Density-matrix bounds for hydroxyacetylene (HCCOH) as the orbital space grows

The model geometry is planar Cs, with these bond lengths in Å: C1–C2 1.21; C2–O 1.30; C1–H1 1.07; O–H2 0.98. Angles: C2–C1–H1 180°, C1–C2–O 180°, H2–O–C2 112°. H(M) is the Coulomb Hamiltonian of 10 electrons in the 5 highest filled orbitals of restricted Hartree–Fock/cc-pVDZ and the first M − 5 of their MP2 natural virtual orbitals, with 6 inner orbitals (6 a′) kept full. This finite model is defined by its integrals in double precision, and its lower bounds say nothing about the continuum.

Orbitals (Cs labels; main atomic weights; outer means beyond the valence shells):
1 (a′): σ(C1–H1); C1 2p 40%, H1 1s 29%, O 2p 13%
2 (a′): σ(C–C, C–O, C–H); O 2p 64%, C2 2p 13%
3 (a″): π(C2–O); O 2p 79%, C2 2p 18%
4 (a′): in-plane π(C1–C2); C1 2p 50%, C2 2p 40%
5 (a″): mixed π; C1 2p 54%, C2 2p 30%
6 (a″): π*(C1–C2); C2 2p 52%, C1 2p 42%
7 (a′): in-plane π*(C1–C2); C 2p 96%
8 (a′): partly outer
9 (a′): σ*(C1–H1); H1 1s 39%, C1 2s 35%, non-valence 17%
10 (a″): outer O p
11 (a′): partly outer

E(M) is its lowest singlet eigenvalue, in millihartree (mEh) from the Hartree–Fock determinant Φ, at −151.6789 hartree. How tight are the lower bounds at M = 6, 7, 8, 9 and 11, and does a bound for one space hold in the next?

Energy bounds are rounded outwards (lower ones down, upper ones up), and the tabulated MP2, CCSD and CCSD(T) energies towards E. The gaps and percentages that follow come from the printed numbers, and are rounded up where marked ≤.

⟨H⟩ is linear in the one- and two-electron density matrices (the moments), so its minimum under conditions that every state obeys is a lower bound, here certified in interval arithmetic. The minimizing moments are called the optimum. With annihilators a, occupations n = a†a and their total N, ⟨B†B⟩ ≥ 0 for any linear combination B of monomials aa (D), a†a† (Q) or a†a (G). For aaa (T1) or a†aa (T2), the three-electron terms cancel in ⟨B†B + BB†⟩ ≥ 0. The moments are spin-invariant, and obey the sum rules ⟨X(N − 10)⟩ = ⟨XS_z⟩ = 0 for X = 1 or a†a.

The MP2 occupations of orbitals 6 to 11 are 0.044, 0.043, 0.012, 0.011, 0.0089, 0.0086. Full CI gives the trial states Ψ, which are numerically exact.
M | determinants | totally symmetric singlet functions | distinct moments | E ≤
6 | C(6,5)² = 36 | 12 | 201 | −20.5966
7 | C(7,5)² = 441 | 104 | 353 | −63.995
8 | C(8,5)² = 3,136 | 606 | 583 | −76.507
9 | C(9,5)² = 15,876 | 2,688 | 918 | −89.064
11 | C(11,5)² = 213,444 | 30,632 | 1,969 | −127.22

Lower bounds, each with its gap over the correlation energy −E(M) and its seconds (– was not run):
M | DQ | DQG | DQG+T1 | DQG+T1+T2
6 | −20.5967 (≤ 0.00049%, 0.02) | −20.5967 (≤ 0.00049%, 0.04) | −20.5967 (≤ 0.00049%, 0.08) | −20.5967 (≤ 0.00049%, 0.4)
7 | −224.7 (251%, 0.04) | −65.875 (2.9%, 0.1) | −65.542 (2.4%, 0.2) | −64.441 (0.70%, 1.4)
8 | −318 (316%, 0.1) | −81.07 (6.0%, 0.2) | −79.64 (4.1%, 0.5) | −77.009 (0.66%, 4.0)
9 | −569 (539%, 0.3) | −100.55 (13%, 0.5) | −93.42 (4.9%, 1.3) | −89.673 (0.68%, 12)
11 | −1668 (1211%, 2.2) | −143.27 (13%, 2.9) | −134.41 (5.7%, 7.2) | –
At M = 6 there are only two holes, for which Q is exact.

At M = 7 (moments are uncertified), the DQG optimum violates T1, for example on orbitals 3 [π(C2–O)], 4 [in-plane π(C1–C2)], 5 [mixed π], 6 [π*(C1–C2)] and 7 [in-plane π*(C1–C2)]. Take B₁ = a₅↑a₃↓a₃↑, B₂ = a₆↓a₆↑a₃↑, B₃ = a₇↑a₆↑a₄↓ and B₄ = a₆↓a₆↑a₅↑, with {B₁†, B₃} = 0 (braces are anticommutators).
rounded mean of | Ψ | DQG
{B₁†, B₁} = n₃↑n₃↓n₅↑ + (1−n₃↑)(1−n₃↓)(1−n₅↑) = 1 − n₃↑ − n₃↓ − n₅↑ + n₃↑n₃↓ + n₃↑n₅↑ + n₃↓n₅↑ | 0.97374 | 0.97187
{B₂†, B₂} = n₃↑n₆↑n₆↓ + (1−n₃↑)(1−n₆↑)(1−n₆↓) | 0.01378 | 0.01451
{B₃†, B₃} = n₄↓n₆↑n₇↑ + (1−n₄↓)(1−n₆↑)(1−n₇↑) | 0.00653 | 0.00652
{B₄†, B₄} = n₅↑n₆↑n₆↓ + (1−n₅↑)(1−n₆↑)(1−n₆↓) | 0.00207 | 0.00160
{B₁†, B₂} = [n₃↑ + (1−n₃↑)]a†₃↓a†₅↑a₆↓a₆↑ = a†₃↓a†₅↑a₆↓a₆↑ | 0.02232 | 0.02315
{B₁†, B₄} = [n₅↑ + (1−n₅↑)]a†₃↑a†₃↓a₆↓a₆↑ = a†₃↑a†₃↓a₆↓a₆↑ | −0.02791 | −0.02993
{B₂†, B₃} = [n₆↑ + (1−n₆↑)]a†₃↑a†₆↓a₇↑a₄↓ = a†₃↑a†₆↓a₇↑a₄↓ | 0.00047 | 0.00043
{B₂†, B₄} = [n₆↑n₆↓ − (1−n₆↑)(1−n₆↓)]a†₃↑a₅↑ = −(1 − n₆↑ − n₆↓)a†₃↑a₅↑ | −0.00316 | −0.00353
{B₃†, B₄} = [n₆↑ + (1−n₆↑)]a†₄↓a†₇↑a₆↓a₅↑ = a†₄↓a†₇↑a₆↓a₅↑ | 0.00160 | 0.00148
For B = B₁ + 6B₂ − 6B₃ + 28B₄, the last column gives ⟨B†B + BB†⟩ = 0.97187 + 36×0.01451 + 36×0.00652 + 784×0.00160 + 12×0.02315 − 56×0.02993 − 72×0.00043 − 336×0.00353 − 336×0.00148 = −0.12925, against 0.39946 in Ψ. Alone, this 4×4 block gains next to nothing.

At M = 7, the DQG optimum violates T2, for example on orbitals 4 [in-plane π(C1–C2)], 5 [mixed π], 6 [π*(C1–C2)] and 7 [in-plane π*(C1–C2)]. Take B₁ = a†₄↓a₇↑a₅↑, B₂ = a†₇↓a₇↑a₆↑ and B₃ = a†₅↓a₇↑a₄↑.
rounded mean of | Ψ | DQG
{B₁†, B₁} = (1−n₄↓)n₅↑n₇↑ + n₄↓(1−n₅↑)(1−n₇↑) = n₄↓ − n₄↓n₅↑ − n₄↓n₇↑ + n₅↑n₇↑ | 0.02647 | 0.02905
{B₂†, B₂} = n₆↑n₇↑(1−n₇↓) + (1−n₆↑)(1−n₇↑)n₇↓ | 0.00669 | 0.00644
{B₃†, B₃} = n₄↑(1−n₅↓)n₇↑ + (1−n₄↑)n₅↓(1−n₇↑) | 0.00060 | 0.00027
{B₁†, B₂} = [n₇↑ + (1−n₇↑)]a†₅↑a†₇↓a₆↑a₄↓ = a†₅↑a†₇↓a₆↑a₄↓ | −0.01261 | −0.01370
{B₁†, B₃} = −[n₇↑ + (1−n₇↑)]a†₅↑a†₅↓a₄↓a₄↑ = −a†₅↑a†₅↓a₄↓a₄↑ | −0.00317 | −0.00238
{B₂†, B₃} = [n₇↑ + (1−n₇↑)]a†₅↓a†₆↑a₇↓a₄↑ = a†₅↓a†₆↑a₇↓a₄↑ | 0.00160 | 0.00148
For B = B₁ + 3B₂ − 3B₃, the last column gives ⟨B†B + BB†⟩ = 0.02905 + 9×0.00644 + 9×0.00027 − 6×0.01370 + 6×0.00238 − 18×0.00148 = −0.00512, against 0.00664 in Ψ. Alone, this 3×3 block gives E ≥ −65.862, closing 0.7% of the gap.

At M = 8, the DQG optimum violates T1, for example on orbitals 1 [σ(C1–H1)], 2 [σ(C–C, C–O, C–H)], 4 [in-plane π(C1–C2)], 7 [in-plane π*(C1–C2)] and 8 [partly outer]. Take B₁ = a₇↑a₂↑a₁↑, B₂ = a₈↑a₄↑a₁↑ and B₃ = a₈↑a₂↑a₁↑.
rounded mean of | Ψ | DQG
{B₁†, B₁} = n₁↑n₂↑n₇↑ + (1−n₁↑)(1−n₂↑)(1−n₇↑) = 1 − n₁↑ − n₂↑ − n₇↑ + n₁↑n₂↑ + n₁↑n₇↑ + n₂↑n₇↑ | 0.02480 | 0.02644
{B₂†, B₂} = n₁↑n₄↑n₈↑ + (1−n₁↑)(1−n₄↑)(1−n₈↑) | 0.00218 | 0.00174
{B₃†, B₃} = n₁↑n₂↑n₈↑ + (1−n₁↑)(1−n₂↑)(1−n₈↑) | 0.00057 | 0.00012
{B₁†, B₂} = [n₁↑ + (1−n₁↑)]a†₂↑a†₇↑a₈↑a₄↑ = a†₂↑a†₇↑a₈↑a₄↑ | −0.00344 | −0.00327
{B₁†, B₃} = [n₁↑n₂↑ − (1−n₁↑)(1−n₂↑)]a†₇↑a₈↑ = −(1 − n₁↑ − n₂↑)a†₇↑a₈↑ | 0.00211 | 0.00237
{B₂†, B₃} = [n₁↑n₈↑ − (1−n₁↑)(1−n₈↑)]a†₄↑a₂↑ = −(1 − n₁↑ − n₈↑)a†₄↑a₂↑ | 0.00023 | 0.00038
For B = B₁ + 2B₂ − 5B₃, the last column gives ⟨B†B + BB†⟩ = 0.02644 + 4×0.00174 + 25×0.00012 − 4×0.00327 − 10×0.00237 − 20×0.00038 = −0.00798, against 0.00831 in Ψ. Alone, this 3×3 block gives E ≥ −81.02, closing 1.1% of the gap.

At M = 8, the DQG optimum violates T2, for example on orbitals 1 [σ(C1–H1)], 5 [mixed π], 6 [π*(C1–C2)] and 8 [partly outer]. Take B₁ = a†₁↓a₈↑a₅↓ and B₂ = a†₁↓a₆↓a₁↑.
rounded mean of | Ψ | DQG
{B₁†, B₁} = (1−n₁↓)n₅↓n₈↑ + n₁↓(1−n₅↓)(1−n₈↑) = n₁↓ − n₁↓n₅↓ − n₁↓n₈↑ + n₅↓n₈↑ | 0.0225 | 0.0255
{B₂†, B₂} = n₁↑(1−n₁↓)n₆↓ + (1−n₁↑)n₁↓(1−n₆↓) | 0.0010 | 0.0000
{B₁†, B₂} = [(1−n₁↓) + n₁↓]a†₅↓a†₈↑a₆↓a₁↑ = a†₅↓a†₈↑a₆↓a₁↑ | 0.0029 | 0.0033
In the last column B₂ has a mean square of about zero, which by Cauchy–Schwarz leaves no room for such a cross term. For B = B₁ − 5B₂, ⟨B†B + BB†⟩ = 0.0255 + 25×0.0000 − 10×0.0033 = −0.0075, against 0.0185 in Ψ. Alone, this 2×2 block gives E ≥ −81.03, closing 0.9% of the gap.

The best bounds enclose the fall in E at each step. The last two columns name the first trial state that lies below the smaller space's lower bound.
step | at least | at most | undercuts DQG | undercuts DQ
6 → 7 | −20.5967 − (−63.995) = 43.3983 | −20.5966 − (−64.441) = 43.8444 | M = 7 | M = 7
7 → 8 | −64.441 − (−76.507) = 12.066 | −63.995 − (−77.009) = 13.014 | M = 8 | none here
8 → 9 | −77.009 − (−89.064) = 12.055 | −76.507 − (−89.673) = 13.166 | M = 9 | none here
9 → 11 | −89.673 − (−127.22) = 37.547 | −89.064 − (−134.41) = 45.346 | M = 11 | none here
So a bound does not carry over: the best one for M = 6, 7, 8 or 9 is provably false in the next space.

Floating-point approximations, and the side of E(M) on which the bounds put them:
M | MP2 | CCSD | CCSD(T)
6 | −12.7 above | −20.5967 undecided | −20.5967 undecided
7 | −53.2 above | −63.22 above | −63.55 above
8 | −66.2 above | −75.27 above | −75.96 above
9 | −75.0 above | −87.71 above | −88.49 above
11 | −110.8 above | −125.63 above | −126.38 above
With all 41 virtual orbitals, MP2 gives −223.2.